Josephson array at offset charge 1/2 on the honeycomb bilayer: moment bootstrap

On the infinite honeycomb bilayer (one layer directly above the other), each site has a phase θ and an integer charge n = −i∂/∂θ. A site has 3 in-plane bonds and 1 interlayer bond. With ν = n − 1/2 and θ_ij = θ_i − θ_j,
H = ½ Σ ν_i² − ½ Σ_in-plane cos θ_ij − ½ Σ_interlayer cos θ_ij.
Bound the ground-state energy per site, e.

Bounds and proved ranges are rounded outwards (lower ends down, upper ends up). Gaps come from the rounded bounds.

A first lower bound is an uncertainty relation. Let C + iS = ½ Σ_in-plane exp i(θ − θ_j) + ½ exp i(θ − θ_interlayer) around a site, so that C² + S² ≤ 4. For A = ν − i(0.4)S, A†A ≥ 0 reads ν² ≥ 0.4C − 0.16S². A site's energy is at least ½ν² − ½C ≥ 0.08C² − 0.3C − 0.32, so e ≥ −0.60125. Using instead ν² ≥ 1/4 and C ≤ 2 gives −7/8.

Trial states give the upper bounds −0.340 from a mean-field product with ⟨n⟩ = 0.50 and |⟨exp iθ⟩| = 0.77; −0.350 from a product of clusters of 4 sites.

The bootstrap works with the moments of a large periodic lattice's ground state, which stays a ground state when averaged over the space group, complex conjugation, the global phase and (θ, ν) → (−θ, −ν). Let 1 be a neighbour of site 0 across an in-plane bond and 2 be a neighbour across an interlayer bond, with a prime for another such neighbour, and average over the choices. Products are Weyl-ordered. Then
e = ½⟨ν²⟩ − ¾⟨cos(θ₀ − θ₁)⟩ − ¼⟨cos(θ₀ − θ₂)⟩.
Minimizing this under constraints that the ground state obeys gives a lower bound. For any operators O, the matrix ⟨O†O′⟩ is positive (positivity), and ⟨[H, O]⟩ = 0 (stationarity). As no O can lower the energy, the matrix G(O, O′) = ½⟨O†[H, O′] + O′†[H, O]⟩ is positive too (stability). For example,
⟨[H, ν₀ exp i(θ₀ − θ₁)]⟩ = −1/4 − ½⟨cos(θ₁ − θ₁′)⟩ − ¼⟨cos(θ₁ − θ₂)⟩ − ⟨ν₀ν₁ cos(θ₀ − θ₁)⟩ + ⟨ν₀² cos(θ₀ − θ₁)⟩ + ¼⟨cos(2θ₀ − 2θ₁)⟩ + ½⟨cos(2θ₀ − θ₁ − θ₁′)⟩ + ¼⟨cos(2θ₀ − θ₁ − θ₂)⟩ = 0
⟨[H, ν₀ exp i(θ₀ − θ₂)]⟩ = −1/4 − ¾⟨cos(θ₁ − θ₂)⟩ − ⟨ν₀ν₂ cos(θ₀ − θ₂)⟩ + ⟨ν₀² cos(θ₀ − θ₂)⟩ + ¼⟨cos(2θ₀ − 2θ₂)⟩ + ¾⟨cos(2θ₀ − θ₁ − θ₂)⟩ = 0
G(ν, ν) = ¾⟨cos(θ₀ − θ₁)⟩ + ¼⟨cos(θ₀ − θ₂)⟩
G(exp(iθ), exp(iθ)) = 1/2
G(ν exp(iθ), ν exp(iθ)) = 1/8 + (3/2)⟨ν²⟩ + ¾⟨cos(θ₀ − θ₁)⟩ + ¼⟨cos(θ₀ − θ₂)⟩
G(exp(iθ), ν exp(iθ)) = 1/4 + ⟨ν²⟩

The first rung is positivity for the operators 1, ν₀, and ν_j and exp ±iθ_0j for the 4 neighbours j of site 0. Later rungs add stationarity and stability, which grow with the moments in use, and these groups of operators (not counting any that the first rung has):
phases (29 operators): exp iθ within three steps
far (33 operators): ν and exp iθ_ij on bonds with an end within one step
two-step (30 operators): exp iθ_ik for two-step paths ijk that contain site 0
doubles (44 operators): exp 2iθ_ij on bonds at site 0, and exp ±i(θ_ji + θ_jk) for paths ijk that contain site 0
kicks (26 operators): exp iθ_i times 1, ν_i, ν_j or exp iθ_ij on the same bonds
currents (16 operators): ν_i exp ±iθ_ij there
integers: ⟨O†N(N − 1)O′⟩ is positive for phase factors O, as N = n₀ or n₀ + n_j is a whole number
Each dual certificate is checked in interval arithmetic. Its residual is controlled by a priori bounds from ⟨ν²⟩ ≤ 2.3, which holds because e is at most the energy of n = 0.

Each row keeps the earlier constraints. Where there was a choice, the first column shows the gap that each candidate would leave, and the best was taken. Gaps to −0.350 are relative to the best trial state's gain over the state n = 0, which is 1/8 + 0.350 = 0.475.
gap if added | added | moments | largest matrix | e ≥ | gap | seconds (other candidates excluded)
– | first rung | 13 | 14 | −0.509 | 33% | 0.01
phases 33%, far 29%, two-step 26%, doubles 21%, kicks 20%, currents 20%, integers 33%, stationarity 33%, stability 33% | kicks | 40 | 26 | −0.443 | 20% | 0.02
phases 16%, far 17%, two-step 18%, doubles 20%, currents 20%, integers 20%, stationarity 19%, stability 19% | phases | 79 | 50 | −0.427 | 16% | 0.05
far 16%, two-step 16%, doubles 16%, currents 16%, integers 16%, stationarity 16%, stability 16% | far | 113 | 50 | −0.426 | 16% | 0.07
two-step 16%, doubles 16%, currents 15%, integers 16%, stationarity 16%, stability 16% | currents | 132 | 63 | −0.420 | 15% | 0.1
two-step 14%, doubles 13%, integers 14%, stationarity 13%, stability 13% | stability | 362 | 63 | −0.410 | 13% | 0.3
two-step 12%, doubles 11%, integers 13%, stationarity 12% | doubles | 615 | 107 | −0.404 | 11% | 0.9
two-step 11%, integers 11%, stationarity 11% | two-step | 685 | 137 | −0.403 | 11% | 2
integers 11%, stationarity 11% | stationarity | 685 | 137 | −0.402 | 11% | 2
– | integers | 757 | 137 | −0.402 | 11% | 2
The last rung has 77 stationarity equations. Its gap is 12% without currents, 12% without stability, 12% without far, 12% without doubles and still 11% without any one of two-step, stationarity, integers, kicks or phases.

Some optimal moments of the first and last rungs follow. They are uncertified, and quantities at an optimum use their unrounded values. Extremizing a moment on the last rung, with the energy held below the best trial state's, proves a range for it. A dash marks a first-rung moment that isn't in e.
moment | first rung | last rung | proved range
⟨ν²⟩ | 0.36 | 0.52 | 0.43 to 0.64
⟨cos(θ₀ − θ₁)⟩ | 0.69 | 0.66 | 0.55 to 0.70
⟨cos(θ₀ − θ₂)⟩ | 0.69 | 0.66 | 0.41 to 0.70
⟨ν₀ν₁⟩ | – | −0.09 | −0.16 to 0.02
⟨cos(2θ₀ − 2θ₁)⟩ | – | 0.19 | 0.07 to 0.25
At the last optimum, G(exp(iθ), ν exp(iθ))² ≤ G(exp(iθ), exp(iθ)) G(ν exp(iθ), ν exp(iθ)) reads 0.766² ≤ 0.500 × 1.56. In all, −0.402 ≤ e ≤ −0.350. Fitted to the last rung's moments, the operator A ≈ ν₀ − 0.41i Σ_in-plane sin θ_0j − 0.4i Σ_interlayer sin θ_0j + 0.054i Σ_in-plane sin 2θ_0j + 0.045i Σ_interlayer sin 2θ_0j has ⟨A†A⟩ = 0.022 before rounding, against 0.52 for its first term alone, so its square is a nearly tight constraint.

With kicks, phases, far, currents and stability added, at other Josephson couplings:
factor | e ≥ | trial state's e | ⟨ν²⟩
1/4 | −0.025 | 0.043 | 0.007 to 0.36
1/2 | −0.120 | −0.071 | 0.06 to 0.48
2 | −1.126 | −1.073 | 0.63 to 0.93
4 | −2.73 | −2.61 | 0.99 to 1.32